Closed-walk bounds for the Γ-matrix Kitaev model on the pendant-spin square lattice, K = (3, 1)

Spins 3/2, each with five anticommuting Hermitian matrices Γ that square to 1, sit on the infinite square lattice with one extra site hanging from every site. Its 2D cell has two sites (A, B), and A(1,0) is A shifted by (1,0) cells. Each cell's three bonds form two symmetry classes:
class 1, K₁ = 3: A–A(1,0), A–A(0,1) (making a connected net)
class 2, K₂ = 1: A–B (to the pendant sites, making dimers)
A site uses a different Γ for each of its bonds in H = Σ K ΓᵢΓⱼ. Bound the ground-state energy per site, e, without assuming a flux sector.

Bounds are rounded outwards (lower ones down, upper ones up). Gaps come from the printed bounds.

Kitaev's mapping turns H into free Majorana fermions with conserved bond signs uᵢⱼ = −uⱼᵢ = ±1. For the best signs, e = −⟨|ε|⟩/2, averaged over the eigenvalues ε of Mᵢⱼ = iKuᵢⱼ. Row sums show |ε| ≤ 13. The moments μₙ = ⟨εⁿ⟩ count closed walks, and odd loops cancel against their reverses. Let w₁, w₂ be the mean product of iu around these loops, from −1 (π flux) to 1:
w₁: A–A(1,0)–A(1,1)–A(0,1), one square a cell
w₂: A–A(1,0)–A(1,1)–A(1,2)–A(0,2)–A(0,1), two hexagons a cell
With ΣK² = 37 at A and 1 at B,
  μ₂ = 19
  μ₄ = 1207 + 324w₁
  μ₆ = 91531 + 54432w₁ + 8748w₂
  μ₈ = 7588531 + 7039872w₁ + 2064528w₂ + 577368v
where −1 ≤ v ≤ 1 averages the nine further loops a cell that 8 steps can trace.

Cauchy–Schwarz gives e ≥ −√μ₂/2 ≥ −2.1795. An even polynomial that touches t = |ε| from above at 3 and 8 uses more:
  83520 + 13465t² − 170t⁴ + t⁶ − 63888t = (t − 3)²(t − 8)²(145 + 22t + t²) ≥ 0.
Averaging gives 63888⟨|ε|⟩ ≤ 225696 − 648w₁ + 8748w₂, which is at most 235092, at w₁ = −1 and w₂ = 1. So e ≥ −1781/968 > −1.8399.

For a trial sector, take u = 1 along each bond as listed, but −1 on A(0,1)–A(1,1), repeated by (1,0) and (0,2). Then w₁ = −1 and w₂ = 1, and this sector has μ₄ = 883 and μ₆ = 45847. Hölder's inequality gives e ≤ −√(μ₂³/μ₄)/2 ≤ −1.3935, and polynomials under |ε| of degree 8, 12 and 60 give −1.4657, −1.4819 and −1.5159. An uncertified band sum is −1.5324.

Any even polynomial above |ε| on [0, 13] bounds e from below once every loop is given its worst flux. A linear program picks one of each degree, and Sturm's theorem checks it. The last two columns describe the uncertified optimum, and like the gap they use the loop relations.
degree | loop types | e ≥ | with loop relations | relative gap to −1.5159 | touches at t | w₁, w₂
2 | 0 | −2.1795 | −2.1795 | 44% | 4.4 | –
4 | 1 | −2.0725 | −2.0725 | 37% | 3.9, 13.0 | −1
6 | 2 | −1.8230 | −1.8230 | 20% | 2.4, 8.3 | −0.61, 1
8 | 6 | −1.8165 | −1.7621 | 16% | 1.9, 7.5, 13.0 | −0.76, 0.88
10 | 15 | −1.8062 | −1.6960 | 12% | 1.3, 6.8, 10.0 | −0.89, 1
12 | 56 | −1.8062 | −1.6787 | 11% | 1.4, 6.7, 9.3, 13.0 | −0.68, 0.68
The 4918 loop relations at degree 12 are among the linear inequalities that follow when two loops' signs fix that of a third.

The best lower bound is the table's entry for degree 12 with loop relations, from a separate polynomial that isn't printed. So −1.6787 ≤ e ≤ −1.5159. The 0.1628 between the bounds is too wide for this energy argument to fix the sign of w₁ or w₂.